The order of the low levels of two electrons on three charges 5/4 (line with spacings R and 3R/2, R = 1.25 bohr)

Two electrons move in the continuum around fixed point charges: X(1), X(2) and X(3) lie on a line in that order, with spacings R and 3R/2, where R = 1.25. In atomic units Ĥ = h₁ + h₂ + 1/r₁₂, with h = −∇²/2 − (5/4)/r_X(1) − (5/4)/r_X(2) − (5/4)/r_X(3). Energies omit the Coulomb energy among the centres, (25/16)/1.25 + (25/16)/1.875 + (25/16)/3.125 ≈ 2.583. The point group is C∞v, of whose rotations about the z axis only multiples of 45° are used to sort the states. Levels are numbered 1¹Σ⁺, 2¹Σ⁺, … in each sector. How much of their order can be proved?

Bounds are rounded outwards (lower ones down, upper ones up). Gaps come from the printed numbers.

The states of h below −0.335 are counted by the eigenvalues above 1 of its Birman–Schwinger kernel. Expanding that in 1518 Sturmians, with a bound on the rest, shows that eigenvalue number 31 is at most 0.969, so there are only 30: 10×σ + 6×π + 3×δ + φ. Gaussian orbitals |i⟩ approximate those, and 5×σ + 3×π + δ more allow for correlation. Bounds on their residuals prove h ≥ Σ eᵢ|i⟩⟨i| − 0.335(1 − P), where P projects on all 43. These are the main ones used below, with their radius about the centre of charge, their mean inverse distance from each kind of centre (which shows where they sit) and their e:

orbital | √⟨r²⟩ | ⟨1/r_X(1)⟩ | ⟨1/r_X(2)⟩ | ⟨1/r_X(3)⟩ | e
1σ | 1.26 | 1.02 | 1.32 | 0.51 | −2.4751
2σ | 1.85 | 0.68 | 0.62 | 1.09 | −1.8261
3σ | 2.16 | 0.79 | 0.84 | 0.67 | −1.2739
1π | 2.21 | 0.50 | 0.58 | 0.42 | −1.1666
4σ | 3.0 | 0.44 | 0.43 | 0.39 | −0.9083
5σ | 4.0 | 0.32 | 0.32 | 0.39 | −0.7419

Without repulsion a configuration has its bare energy, the sum of its e. A state with an electron outside P is only known to lie above −2.4751 − 0.335 = −2.8101, a ceiling on every bound from these orbitals. Bazley's projection restores part of the repulsion: by Cauchy–Schwarz, 1/r₁₂ is at least the operator that is (Q r₁₂ Q)⁻¹ on a set Q of configurations and 0 elsewhere, so that replacement lowers every level. Here Q holds all 1849 products, and the true Ĥ in the same space gives upper bounds (42 s). Each gap is relative to the level's distance below the one-electron ion at −2.474.

level | leading configuration (uncertified) | its bare energy | lower | upper | gap
1¹Σ⁺ | (1σ)² 90% | −2.4751 − 2.4751 = −4.9502 | −4.201 | −4.170 | 1.8%
1³Σ⁺ | 1σ 2σ 98% | −2.4751 − 1.8261 = −4.3012 | −3.864 | −3.857 | 0.51%
2¹Σ⁺ | 1σ 2σ 86% | −2.4751 − 1.8261 = −4.3012 | −3.693 | −3.665 | 2.4%
2³Σ⁺ | 1σ 3σ 94% | −2.4751 − 1.2739 = −3.7490 | −3.275 | −3.265 | 1.3%
1³Π | 1σ 1π 94% | −2.4751 − 1.1666 = −3.6417 | −3.205 | −3.199 | 0.83%
3¹Σ⁺ | 1σ 3σ 47% | −2.4751 − 1.2739 = −3.7490 | −3.185 | −3.156 | 4.3%
1¹Π | 1σ 1π 86% | −2.4751 − 1.1666 = −3.6417 | −3.153 | −3.140 | 2.0%
4¹Σ⁺ | 1σ 4σ 49% | −2.4751 − 0.9083 = −3.3834 | −3.059 | −3.045 | 2.5%
3³Σ⁺ | 1σ 4σ 91% | −2.4751 − 0.9083 = −3.3834 | −3.036 | −3.028 | 1.4%
5¹Σ⁺ | 1σ 4σ 33% | −2.4751 − 0.9083 = −3.3834 | −2.973 | −2.946 | 5.7%
4³Σ⁺ | 1σ 5σ 90% | −2.4751 − 0.7419 = −3.2170 | −2.949 | −2.943 | 1.3%

The same calculation puts every other level at −2.931 or above, so exactly 5·1 + 1·2 + 4·3 + 1·6 = 25 states lie lower, counting each level's spin and spatial degeneracy. The proved order is 1¹Σ⁺ < 1³Σ⁺ < 2¹Σ⁺ < 2³Σ⁺ < 1³Π < 3¹Σ⁺ < 1¹Π < 4¹Σ⁺ < 3³Σ⁺ < {5¹Σ⁺, 4³Σ⁺}, with overlapping enclosures in braces.

Separate Temple–Lehmann bounds with correlated Gaussians narrow 1¹Σ⁺ to [−4.1733102, −4.1732717], 1³Σ⁺ to [−3.8581524, −3.8581230], 2¹Σ⁺ to [−3.66882, −3.66860] and 1³Π to [−3.200681, −3.200336].

Where one configuration makes up at least half of both a triplet and a singlet of the same symmetry, the best of these enclosures test Hund's rule. The means are those of the pure configuration in each spin:

configuration | levels | ⟨r₁₂⟩ | ⟨1/r₁₂⟩ | singlet − triplet | lower level
1σ 2σ | 1³Σ⁺, 2¹Σ⁺ | 2.48, 1.90 | 0.464, 0.712 | [0.1893030, 0.1895524] | triplet
1σ 1π | 1³Π, 1¹Π | 2.46, 2.19 | 0.477, 0.592 | [0.047336, 0.060681] | triplet